The hyperfine ground state of a manganese ion with 23 nuclei

A spin 2, S₁, has H = Σ A S₁·I (model values, MHz) with 1 × ⁵⁵Mn (I = 5/2, A = 20), 4 × ¹H (I = 1/2, A = 6), 6 × ¹H (I = 1/2, A = 5) and 12 × ¹H (I = 1/2, A = 3). Bound the lowest energy E₀.

Bounds are rounded outwards (lower ones down, upper ones up), term by term in the sums for δ. Errors come from the printed bounds.

E₀ is at least the sum of the minima of H's parts, and for spins a ≤ b a dot product lies between −a(b+1) and ab. Nucleus by nucleus, E₀ ≥ −20×2×(5/2 + 1) − 4×6×(1/2)×(2 + 1) − 6×5×(1/2)×(2 + 1) − 12×3×(1/2)×(2 + 1) = −275.

Call the groups' total spins S₂ to S₅. A star of bonds has no sign problem, so by Perron–Frobenius the ground state has each at its largest size, K = 5/2 for S₂, 4×1/2 = 2 for S₃, 6×1/2 = 3 for S₄ and 12×1/2 = 6 for S₅. Lieb–Mattis gives its total spin, S = |5/2 + 2 + 3 + 6 − 2| = 23/2. The collinear state gives E₀ ≤ −2×(20×5/2 + 6×2 + 5×3 + 3×6) = −190, and group by group E₀ ≥ −20×2×(5/2 + 1) − 6×2×(2 + 1) − 5×2×(3 + 1) − 3×2×(6 + 1) = −258.

Slice the couplings into nested layers, each with one coupling to a sum of spins S(…):
  14 S₁·S₂ ≥ −14×2×(5/2 + 1) = −98
  S₁·S(2,3) ≥ −1×2×(9/2 + 1) = −11
  2 S₁·S(2,3,4) ≥ −2×2×(15/2 + 1) = −34
  3 S₁·S(2,3,4,5) ≥ −3×2×(27/2 + 1) = −87
So E₀ ≥ −230.

Split S₁ into 4 spins 1/2, and minimize each alone. For spin 1/2 and A > 0 the ground state has every group up and the central spin down, mixed with single flip-flops. Its energy is −ΣAK/2 − δ, where the secular equation reads δ = Σ A²K/(2ΣAK + 2δ − A). Here 2ΣAK = 190 and A²K = 20²×5/2 = 1000, 6²×2 = 72, 5²×3 = 75, 3²×6 = 54. The right side falls with δ, so upper and lower bounds alternate, starting from half the largest A:
  δ ≤ 10 gives δ ≥ 1000/190 + 72/204 + 75/205 + 54/207 ≥ 5.263 + 0.352 + 0.365 + 0.26 = 6.24
  δ ≥ 6.24 gives δ ≤ 1000/182.48 + 72/196.48 + 75/197.48 + 54/199.48 ≤ 5.481 + 0.367 + 0.38 + 0.271 = 6.499
  δ ≤ 6.499 gives δ ≥ 1000/182.998 + 72/196.998 + 75/197.998 + 54/199.998 ≥ 5.4645 + 0.3654 + 0.3787 + 0.27 = 6.4786
  δ ≥ 6.4786 gives δ ≤ 1000/182.9572 + 72/196.9572 + 75/197.9572 + 54/199.9572 ≤ 5.4658 + 0.3656 + 0.3789 + 0.2701 = 6.4804
So E₀ ≥ −4×(190/4 + 6.4804) = −215.9216.

From above, couple spins of sizes a and b to c (a ⊗ b → c), step by step. In a coupled state Sᵢ acts as gᵢS(X) (projection theorem), with g = 1 at first. Joining X to Y adds the energy G times the product S(X)·S(Y), where G = Σ A gᵢgⱼ over the bonds between them:
  Align S(2,3,4) to 15/2: g = 4/15 for spin 2, 1/3 for spin 5/2 and 2/5 for spin 3.
  S₁ with S(2,3,4), 2 ⊗ 15/2 → 11/2: product (35.75 − 6 − 63.75)/2 = −17, G = 20×(1/3) + 6×(4/15) + 5×(2/5) = 154/15, energy −2618/15; g scales by (6 − 17)/35.75 = −4/13 and 17/13.
  S(1,2,3,4) with S₅, 11/2 ⊗ 6 → 23/2: product (143.75 − 35.75 − 42)/2 = 33, G = 3×(−4/13) = −12/13, energy −396/13.
So E₀ ≤ −2618/15 − 396/13 < −204.99, with S = 23/2.

Diagonalizing 70 states certifies −213.73 ≤ E₀ ≤ −213.72 MHz. Measured from the upper end, and relative to the 23.72 that it gains below the collinear state, the errors are 258% for nuclei, 187% for groups, 69% for layers, 9.3% for δ and 37% for the coupled state. At total Sᶻ = 23/2, ⟨Sᶻ⟩ ≈ −1.730 for S₁, 2.292 for S₂, 1.978 for S₃, 2.977 for S₄ and 5.983 for S₅.